Densest packings on the rock-salt lattice that avoid given separations

The infinite rock-salt lattice consists of the integer points (x, y, z), of type A where x + y + z is even and B where it is odd, with metric R² = x² + y² + z². Each site has an occupation n = 0 or 1. Pairs fall into symmetry classes, and no two particles may form a pair of an excluded class.

class | R² | example | pairs per site
1 | 1 | (0,0,0) to (1,0,0), A–B | 3
2 | 2 | (0,0,0) to (1,1,0), A–A | 3
2′ | 2 | (1,0,0) to (0,1,0), B–B | 3
3 | 3 | (0,0,0) to (1,1,1), A–B | 4

Bound the greatest density θ of this hard-core gas, over all configurations, when the excluded classes are {1}, {1, 2}, {1, 2, 2′} or {1, 2, 2′, 3}.

An inequality that holds in every state of a small cluster can be averaged over all the cluster's symmetry images. That makes it a linear constraint on θ = ⟨n⟩ in any configuration, periodic or not. Below, a, b, c, … are the values on a cluster's sites, in order, and brackets give the classes of their pairs. In terms of the densities on each type of site, θ = (θ_A + θ_B)/2.

Excluding {1}.
On the pair a (0,0,0), b (1,0,0) [types AB; excluded], ⟨(1−a)(1−b)⟩ = 1 − θ_A − θ_B ≥ 0. Hence θ ≤ 1/2.
With vacancies on type A and particles on type B, θ = 1/2 is attained.

Excluding {1, 2}. The bound θ ≤ 1/2 still holds.
With the same packing, θ = 1/2 is attained.

Excluding {1, 2, 2′}.
On the regular tetrahedron a (0,0,0), b (1,1,0), c (1,0,1), d (0,1,1) [types AAAA; all pairs excluded], only one particle fits, so 1 − 4θ_A ≥ 0. That gains nothing yet.
On the regular tetrahedron a (1,0,0), b (0,1,0), c (0,0,1), d (1,1,1) [types BBBB; all pairs excluded], only one particle fits, so 1 − 4θ_B ≥ 0. With the constraints so far, θ ≤ 1/4.
With particles only at (0,0,0), (1,1,1), with periods (2,0,0), (0,2,0), (0,0,2) (8-site cell, space group Pm-3m), θ = 1/4 is attained.

Excluding {1, 2, 2′, 3}.
On the cube a (0,0,0), b (1,0,0), c (0,1,0), d (1,1,0), e (0,0,1), f (1,0,1), g (0,1,1), k (1,1,1) [types ABBABAAB; all pairs excluded], only one particle fits, so 1 − 4θ_A − 4θ_B ≥ 0. With the constraints so far, θ ≤ 1/8.
With particles only at (0,0,0), with periods (2,0,0), (0,2,0), (0,0,2) (8-site cell, space group Pm-3m), θ = 1/8 is attained.

excluded classes | sites in the largest cluster that the bound uses | upper bound | packing's density | gap relative to that density
{1} | 2 | 1/2 | 1/2 | 0
{1, 2} | 2 | 1/2 | 1/2 | 0
{1, 2, 2′} | 4 | 1/4 | 1/4 | 0
{1, 2, 2′, 3} | 8 | 1/8 | 1/8 | 0